Kambe's coupling scheme for a Heisenberg magnet on a graph of six sites and seven bonds

Site i has spin sᵢ and spin vector Sᵢ (ħ = 1). Find the lowest eigenvalue E₀, and the fields h at which the magnetization jumps when −hΣᵢ Sᵢᶻ is added, for
  (a) H = 4S₁·S₂ + 4S₁·S₃ + 3S₁·S₆ + 3S₂·S₆ + 3S₃·S₆ + 3S₄·S₆ + 3S₅·S₆, with all spins 1/2
  (b) H = 2S₁·S₂ + 2S₁·S₃ + 3S₁·S₆ + 3S₂·S₆ + 3S₃·S₆ + 3S₄·S₆ + 3S₅·S₆, with all spins 1/2
  (c) H = 6S₁·S₂ + 6S₁·S₃ + S₁·S₆ + S₂·S₆ + S₃·S₆ + S₄·S₆ + S₅·S₆, with all spins 1/2
  (d) H = 2S₁·S₂ + 2S₁·S₃ + S₁·S₆ + S₂·S₆ + S₃·S₆ + S₄·S₆ + S₅·S₆, with all spins 1

(a) Let A = S₂ + S₃, B = S₁ + A, C = S₄ + S₅, D = B + C, S = D + S₆. Then
  H = 4S₁·A + 3D·S₆ = −2A² + 2B² − (3/2)D² + (3/2)S² − 21/8.
These squares commute, a group of spin p has the square p(p + 1), and only the triangle rule ties their spins. For each spin of each group, keep the least sum of the terms within it, with the spins of its two parts that reach it:
  For A, spin 0 gives 0; 1 gives −4
  For B, spin 1/2 from (1/2, 1) gives −4 + 3/2 = −5/2; 3/2 from (1/2, 1) gives −4 + 15/2 = 7/2
  For C, spin 0 gives 0; 1 gives 0
  For D, spin 1/2 from (1/2, 0) gives −5/2 − 9/8 = −29/8; 3/2 from (1/2, 1) gives −5/2 − 45/8 = −65/8; 5/2 from (3/2, 1) gives 7/2 − 105/8 = −77/8
  For S, spin 0 from (1/2, 1/2) gives −29/8; 1 from (3/2, 1/2) gives −65/8 + 3 = −41/8; 2 from (5/2, 1/2) gives −77/8 + 9 = −5/8; 3 from (5/2, 1/2) gives −77/8 + 18 = 67/8

So E₀ = −41/8 − 21/8 = −31/4, at total spin 1. Minimizing each square separately would give −73/4, 135% too low. The slopes of the lower convex hull of the last line are the fields: the magnetization jumps to 2 at h = 9/2 and to 3 at h = 9.

(b) With the same groups,
  H = 2S₁·A + 3D·S₆ = −A² + B² − (3/2)D² + (3/2)S² − 15/8.
The least partial sums are
  For A, spin 0 gives 0; 1 gives −2
  For B, spin 1/2 from (1/2, 1) gives −2 + 3/4 = −5/4; 3/2 from (1/2, 1) gives −2 + 15/4 = 7/4
  For C, spin 0 gives 0; 1 gives 0
  For D, spin 1/2 from (1/2, 0) gives −5/4 − 9/8 = −19/8; 3/2 from (1/2, 1) gives −5/4 − 45/8 = −55/8; 5/2 from (3/2, 1) gives 7/4 − 105/8 = −91/8
  For S, spin 0 from (1/2, 1/2) gives −19/8; 1 from (3/2, 1/2) gives −55/8 + 3 = −31/8; 2 from (5/2, 1/2) gives −91/8 + 9 = −19/8; 3 from (5/2, 1/2) gives −91/8 + 18 = 53/8

So E₀ = −31/8 − 15/8 = −23/4, at total spin 1. Minimizing each square separately would give −65/4, 183% too low. The magnetization jumps to 2 at h = 3/2 and to 3 at h = 9.

(c) With the same groups,
  H = 6S₁·A + D·S₆ = −3A² + 3B² − (1/2)D² + (1/2)S² − 21/8.
The least partial sums are
  For A, spin 0 gives 0; 1 gives −6
  For B, spin 1/2 from (1/2, 1) gives −6 + 9/4 = −15/4; 3/2 from (1/2, 1) gives −6 + 45/4 = 21/4
  For C, spin 0 gives 0; 1 gives 0
  For D, spin 1/2 from (1/2, 0) gives −15/4 − 3/8 = −33/8; 3/2 from (1/2, 1) gives −15/4 − 15/8 = −45/8; 5/2 from (3/2, 1) gives 21/4 − 35/8 = 7/8
  For S, spin 0 from (1/2, 1/2) gives −33/8; 1 from (3/2, 1/2) gives −45/8 + 1 = −37/8; 2 from (3/2, 1/2) gives −45/8 + 3 = −21/8; 3 from (5/2, 1/2) gives 7/8 + 6 = 55/8

So E₀ = −37/8 − 21/8 = −29/4, at total spin 1. Minimizing each square separately would give −43/4, 48% too low. The magnetization jumps to 2 at h = 2 and to 3 at h = 19/2.

(d) With the same groups,
  H = 2S₁·A + D·S₆ = −A² + B² − (1/2)D² + (1/2)S² − 3.
The least partial sums are
  For A, spin 0 gives 0; 1 gives −2; 2 gives −6
  For B, spin 0 from (1, 1) gives −2; 1 from (1, 2) gives −6 + 2 = −4; 2 from (1, 2) gives −6 + 6 = 0; 3 from (1, 2) gives −6 + 12 = 6
  For C, spin 0 gives 0; 1 gives 0; 2 gives 0
  For D, spin 0 from (1, 1) gives −4; 1 from (1, 0) gives −4 − 1 = −5; 2 from (1, 1) gives −4 − 3 = −7; 3 from (1, 2) gives −4 − 6 = −10; 4 from (2, 2) gives −10; 5 from (3, 2) gives 6 − 15 = −9
  For S, spin 0 from (1, 1) gives −5; 1 from (2, 1) gives −7 + 1 = −6; 2 from (3, 1) gives −10 + 3 = −7; 3 from (3, 1) gives −10 + 6 = −4; 4 from (3, 1) gives −10 + 10 = 0; 5 from (4, 1) gives −10 + 15 = 5; 6 from (5, 1) gives −9 + 21 = 12

So E₀ = −7 − 3 = −10, at total spin 2. Minimizing each square separately would give −24, 140% too low. The magnetization jumps to 3 at h = 3, to 4 at h = 4, to 5 at h = 5 and to 6 at h = 7.